Lower bounds from smaller clusters, for an exciton on a neutral donor with hole mass 3 and electron masses 10 and 1 in a plane

Four point charges move in a continuous plane, with H = Σ pᵢ²/2mᵢ + Σᵢ<ⱼ qᵢqⱼ/rᵢⱼ and ħ = 1. Particles 1 to 4 have charges +1, −1, +1, −1 and masses ∞, 10, 3, 1. E is the bottom of the spectrum. Labels such as 12 name groups of particles. Bound E by splitting H.

Bounds are rounded outwards (lower ones down, upper ones up). Gaps, and percentages of them, come from the printed numbers.

If H is split into pieces, E is at least the sum of their ground energies. An attraction −g/r with kinetic energy νk²/2, where the momentum k is conjugate to the separation, has the ground energy −2g²/ν. An isolated pair has ν = 1/mᵢ + 1/mⱼ:
attracting pairs | g | ν | energy alone
12 | 1 | 0.1 | −20
14 | 1 | 1 | −2
23 | 1 | 13/30 | −60/13
34 | 1 | 4/3 | −1.5

Drop the repulsions (13, 24) and divide each particle's kinetic energy equally among its attractions. Rounded down, the pairs get ν₁₂ = 0.05; ν₁₄ = 0.5; ν₂₃ = 0.2166; ν₃₄ = 2/3, so E ≥ −2[1/0.05 + 1/0.5 + 1/0.2166 + 1/(2/3)] ≥ −56.234. Better, particle 2 gives all to 12; 3 gives all to 23; 4 gives 0.5 to 14 and 0.5 to 34. Then ν₁₂ = 0.1; ν₁₄ = ν₃₄ = 0.5; ν₂₃ = 1/3, and E ≥ −2[1/0.1 + 2 × 1/0.5 + 1/(1/3)] = −34.000.

Any combination Σcₙpₙ with cⱼ − cᵢ = 1 (and c₁ = 0) is conjugate to the separation of i and j. A semidefinite program picks
k₁₂ = p₂ + 0.208p₃ + 0.056p₄, ν₁₂ = 0.0984
k₁₄ = 0.002p₂ + 0.07p₃ + p₄, ν₁₄ = 0.587
k₂₃ = −0.066p₂ + 0.934p₃ + 0.203p₄, ν₂₃ = 0.34
k₃₄ = −0.004p₂ − 0.212p₃ + 0.788p₄, ν₃₄ = 0.638
To three decimals, Σνk² is 0.1p₂² + 0.332p₃² + 0.997p₄², and twice the kinetic energy is 0.1p₂² + 0.333p₃² + p₄². Unrounded, the latter minus the former is positive semidefinite. So E ≥ −2[1/0.0984 + 1/0.587 + 1/0.34 + 1/0.638] ≥ −32.750.

A triple can also keep part of a repulsion. Each takes a positive part of the kinetic form, which fixes its three ν (rounded here, with their shares of the isolated values; the rest of each is spent in triples that lack that pair). Its energy is at least inf (hφ)/φ for its Hamiltonian h and any φ > 0 (Barta). Here log φ is a polynomial of 255 terms in compactified distances, and Bernstein expansions verify the infimum. With optimized shares:
124: potential −0.45/r₁₂ − 1/r₁₄ + 0.99/r₂₄, with ν₁₂ = 0.04493 (45%), ν₁₄ = 0.23264 (23%), ν₂₄ = 0.22271 (20%). Its pair 12 alone would have −9.014, and the triple is above −9.0702.
123: potential −0.55/r₁₂ − 0.99/r₂₃ + 1/r₁₃, with ν₁₂ = 0.05506 (55%), ν₂₃ = 0.22596 (52%), ν₁₃ = 0.11843 (36%). Its pair 12 alone would have −10.99, and the triple is above −11.0529.
234: potential −0.01/r₂₃ − 0.24/r₃₄ + 0.01/r₂₄, with ν₂₃ = 0.03280 (7.6%), ν₃₄ = 0.31188 (23%), ν₂₄ = 0.15791 (14%). Its pair 34 alone would have −0.3694, and the triple is above −0.3728.
134: potential −0.76/r₃₄, with ν₁₄ = 0.5232 (52%), ν₃₄ = 0.9927 (74%), ν₁₃ = 0.0745 (22%). With one attraction only, the hydrogenic formula in the unrounded ν puts it above −1.1638.
So E ≥ −9.0702 − 11.0529 − 0.3728 − 1.1638 ≥ −21.660.

From above, the separately calculated fragments 12 + 34 give E ≤ −21.500, which 200 correlated Gaussians don't improve. Relative to that energy:
pieces | E ≥ | gap | seconds
pairs, equal shares | −56.234 | 162% | –
pairs, tuned shares | −34.000 | 58% | –
pairs, mixed momenta | −32.750 | 52% | 0.04
triples | −21.660 | 0.74% | 70
Thus −21.660 ≤ E ≤ −21.500, from the row for triples. Triples close 99% of the gap that pairs leave.

The rest is uncertified. The triples' own trial energies add up to −21.534, so up to about 79% of their gap comes from bounding them, and the rest from the splitting. With the repulsions dropped, the best triples would give about −32.0. The last column is the loss, relative to |E|, of the best splitting without that triple and its copies.
triple | loss without it
124 | 8.9%
123 | 22%
234 | under 0.5%
134 | under 0.5%